The ⁵G terms of h¹² with Coulomb repulsion in a trap: a test of Hund's first rule by pair counting

Twelve electrons occupy the 22 states of one l = 5 shell, without spin–orbit coupling. With n_λ the number of pairs of orbital angular momentum λ,
H = 100 n₀ + 45 n₁ + 33 n₂ + 9 n₃ + 3 n₄ − 12 n₅ − 12 n₆ − 21 n₇ − 12 n₈ − 16 n₉ + 29 n₁₀,
scaled and rounded from Coulomb repulsion between nodeless oscillator orbitals, less its monopole part. Bound E, the lowest of the 157 ⁵G terms, and compare it with the term that Hund's rules pick.

Bounds are rounded outwards (lower ones down, upper ones up), the certificate's collected terms down, and the distance to Hund's term up. Gaps and percentages come from the printed numbers.

Hund's term ¹¹H occurs once and contains the determinant with m = 5, …, −5 up and m = 5 down. That has n₀ = 1/11, n₁ = 36/11, n₂ = 5/11, n₃ = 84/11, n₄ = 9/11, n₅ = 12, n₆ = 13/11, n₇ = 180/11, n₈ = 17/11, n₉ = 228/11 and n₁₀ = 21/11, so E(¹¹H) ≈ −554.09.

Minimizing ⟨H⟩ over mean n_λ ≥ 0, under conditions that every state obeys, bounds E from below. Of the 66 pairs, spin 2 makes Y = n₁ + n₃ + n₅ + n₇ + n₉ = S(S + 1)/2 + 3·12·10/8 = 48 triplets. L = 4 fixes X = 2 n₁ + 6 n₂ + 12 n₃ + 20 n₄ + 30 n₅ + 42 n₆ + 56 n₇ + 72 n₈ + 90 n₉ + 110 n₁₀ at 20 + 12·10·30 = 3620. So E ≥ −1224.0, at n₆ = 182/15, n₇ = 48 and n₈ = 88/15. The squares of the charge and spin multipoles of rank k ≤ 10 can't be negative: G_k = 12 + 2 Σ R_k n_λ ≥ 0 and G′_k = 36 + 2 (Σ_(λ odd) − 3 Σ_(λ even)) R_k n_λ ≥ 0, with the 6j symbol R_k = 11(−1)^λ{5 5 λ; 5 5 k}. The ten holes form pairs too. In a channel of w = 2λ + 1 (singlet) or 3(2λ + 1) (triplet) states, reordering the operators counts h_λ = n_λ + w(1 − 2·12/22) ≥ 0 of them, so n₀ ≥ 1/11, n₁ ≥ 9/11, n₂ ≥ 5/11, n₃ ≥ 21/11, n₄ ≥ 9/11, n₅ ≥ 3, n₆ ≥ 13/11, n₇ ≥ 45/11, n₈ ≥ 17/11, n₉ ≥ 57/11 and n₁₀ ≥ 21/11. With v particles unpaired (the seniority), the quasi-spin Casimir gives n₀ = (12 − v)(12 − v)/44. The levels divide into 3 with v = 4, 20 with v = 6, 62 with v = 8 and 72 with v = 10, so n₀ ≤ 16/11.

Each step imposes the violated condition that raises the bound most. Only the closest runners-up are named, and bounds come from the unrounded minima.
1. G₂ = 12 + (390 n₀ + 351 n₁ + 277 n₂ + 176 n₃ + 60 n₄ − 55 n₅ − 149 n₆ − 198 n₇ − 174 n₈ − 45 n₉ + 225 n₁₀)/195 is −51.2 there. Imposing G₂ ≥ 0 gives E ≥ −712.3, at n₄ ≈ 12.91, n₅ ≈ 19.53, n₆ ≈ 5.09 and n₉ ≈ 28.47. In its place, G₇ (which was −12) would give −1137.5, G₆ (which was −22) would give −1138.2 and G′₇ (which was −31) would give −1139.8.
2. G₄ = 12 + (234 n₀ + 156 n₁ + 36 n₂ − 69 n₃ − 107 n₄ − 60 n₅ + 36 n₆ + 96 n₇ + 36 n₈ − 108 n₉ + 36 n₁₀)/117 is −34.5 there. Imposing G₄ ≥ 0 gives E ≥ −553.4, at n₂ ≈ 5.27, n₃ ≈ 10.41, n₆ ≈ 12.73, n₇ ≈ 13.36 and n₉ ≈ 24.23. In its place, n₁₀ ≥ 21/11 would give −669.5, G′₉ (which was −15) would give −672.0 and n₁ ≥ 9/11 would give −688.6.
3. G₆ = 12 + (13260 n₀ + 3978 n₁ − 5066 n₂ − 5032 n₃ + 2040 n₄ + 5015 n₅ − 1271 n₆ − 4878 n₇ + 4614 n₈ − 1665 n₉ + 225 n₁₀)/6630 is −18.3 there. Imposing G₆ ≥ 0 gives E ≥ −514.9, at n₃ ≈ 9.62, n₅ ≈ 12.18, n₆ ≈ 12.31, n₇ ≈ 10.65, n₉ ≈ 15.56 and n₁₀ ≈ 5.69. In its place, n₅ ≥ 3 would give −544.7.
4. Imposing n₀ ≥ 1/11 gives E ≥ −511.6, at n₀ = 1/11, n₃ ≈ 9.61, n₅ = 767/64, n₆ ≈ 12.37, n₇ ≈ 10.61, n₉ ≈ 15.80 and n₁₀ ≈ 5.54. In its place, n₈ ≥ 17/11 would give −513.9.
5. Imposing n₈ ≥ 17/11 gives E ≥ −510.5, at n₀ = 1/11, n₃ ≈ 10.46, n₅ ≈ 11.16, n₆ ≈ 11.23, n₇ ≈ 10.64, n₈ = 17/11, n₉ ≈ 15.74 and n₁₀ ≈ 5.13. In its place, G′₃ (which was −5.7) would give −511.1.
6. Imposing n₄ ≥ 9/11 gives E ≥ −510.3, at n₀ = 1/11, n₃ ≈ 10.13, n₄ = 9/11, n₅ ≈ 10.92, n₆ ≈ 10.40, n₇ ≈ 11.33, n₈ = 17/11, n₉ ≈ 15.62 and n₁₀ ≈ 5.15. In its place, n₂ ≥ 5/11 would give −510.4.
7. Imposing n₂ ≥ 5/11 gives E ≥ −510.1, at n₀ = 1/11, n₂ = 5/11, n₃ ≈ 9.64, n₄ = 9/11, n₅ ≈ 11.01, n₆ ≈ 10.14, n₇ ≈ 11.40, n₈ = 17/11, n₉ ≈ 15.94 and n₁₀ ≈ 4.95. In its place, n₁ ≥ 9/11 would give −510.2.
8. Imposing n₁ ≥ 9/11 gives E ≥ −510.0, at n₀ = 1/11, n₁ = 9/11, n₂ = 5/11, n₃ ≈ 9.115, n₄ = 9/11, n₅ ≈ 9.911, n₆ ≈ 11.012, n₇ ≈ 10.705, n₈ = 17/11, n₉ ≈ 17.451 and n₁₀ ≈ 4.079. In its place, G₉ (which was −0.91) would give −510.1.
9. G′₃ = 36 + (2730 n₀ − 728 n₁ + 1232 n₂ − 43 n₃ − 805 n₄ + 420 n₅ − 1036 n₆ + 56 n₇ + 924 n₈ − 420 n₉ − 900 n₁₀)/455 is −1.49 there. Imposing G′₃ ≥ 0 gives E ≥ −509.9, at n₀ = 1/11, n₁ = 9/11, n₂ ≈ 0.785, n₃ ≈ 8.76, n₄ = 9/11, n₅ ≈ 9.98, n₆ ≈ 10.83, n₇ ≈ 10.76, n₈ = 17/11, n₉ ≈ 17.69 and n₁₀ ≈ 3.93. In its place, G₅ (which was −0.027) would give −510.0.
10. G₅ = 12 − (156 n₀ + 78 n₁ − 22 n₂ − 72 n₃ − 40 n₄ + 33 n₅ + 59 n₆ − 6 n₇ − 66 n₈ + 45 n₉ − 9 n₁₀)/78 is −0.30 there. Imposing G₅ ≥ 0 gives E ≥ −509.8, at n₀ = 1/11, n₁ = 9/11, n₂ ≈ 0.698, n₃ ≈ 8.91, n₄ = 9/11, n₅ = 515/52, n₆ ≈ 10.80, n₇ ≈ 10.75, n₈ ≈ 1.65, n₉ ≈ 17.62 and n₁₀ ≈ 3.94.
Now all 31 hold. For a certificate, subtract the conditions with rounded multipliers, collect terms, and give all 66 pairs the lowest coefficient:
H ≥ H − 20.92 G₂ − 7.097 G₄ − 2.147 G₆ − 36.93 h₀ − 0.03058 h₄ − 1.122 h₁ − 0.1031 G′₃ − 0.1403 G₅ + 6.63 (Y − 48) − 0.003569 (X − 3620)
≥ −668.384 + 2.404 n₀ + 2.399 n₁ + 2.399 n₂ + 2.400 n₃ + 2.401 n₄ + 2.403 n₅ + 2.403 n₆ + 2.404 n₇ + 2.404 n₈ + 2.402 n₉ + 2.400 n₁₀
≥ −668.384 + 66·2.399 ≥ −510.1. The unrounded certificate, which isn't printed, proves the stronger −509.8.

The best ⁵G vector in 2,555 determinants, with n_λ ≈ 0.34, 2.43, 1.86, 5.61, 3.48, 8.79, 4.94, 12.64, 5.02, 18.52, 2.36, gives E ≤ −452.5. Its excess of 57.6 over −510.1 comes from the certificate's terms (multiplier times value in the unrounded state), led by 7.097·2.55 for G₄ (31%), 20.92·0.721 for G₂ (26%), 2.147·4.85 for G₆ (18%), 36.93·0.249 for h₀ (16%) and 0.1031·19.4 for G′₃ (3%). The linear program (6 ms) leaves a gap of 56% of 101.6, that vector's distance to ¹¹H. For O cubic in the fermion operators, O†O + OO† ≥ 0 has no three-body part. These T1 and T2 conditions (0.2 s) raise the bound to −477.8 (gap 25%).
So 76.2 ≤ E − E(¹¹H) ≤ 101.6, with the lower bound from the run with T1 and T2, whose own certificate isn't printed. The ⁵G terms obey Hund's first rule, as is proved from step 2 on.

Lower and upper bounds on the lowest term of each of these types, measured from ¹¹H:
term | how many | linear program | + T1, T2 | at most
⁵S | 24 | 44.1 | 82.0 | 125.4
⁵P | 53 | 44.1 | 80.4 | 121.7
⁵D | 101 | 44.1 | 78.6 | 93.2
⁵F | 120 | 44.1 | 77.0 | 107.5
⁵G | 157 | 44.2 | 76.2 | 101.6
⁵H | 168 | 44.2 | 76.1 | 112.0
⁵I | 189 | 44.2 | 76.2 | 105.9
⁵K | 187 | 44.3 | 76.5 | 113.2
⁵L | 196 | 44.3 | 76.8 | 106.8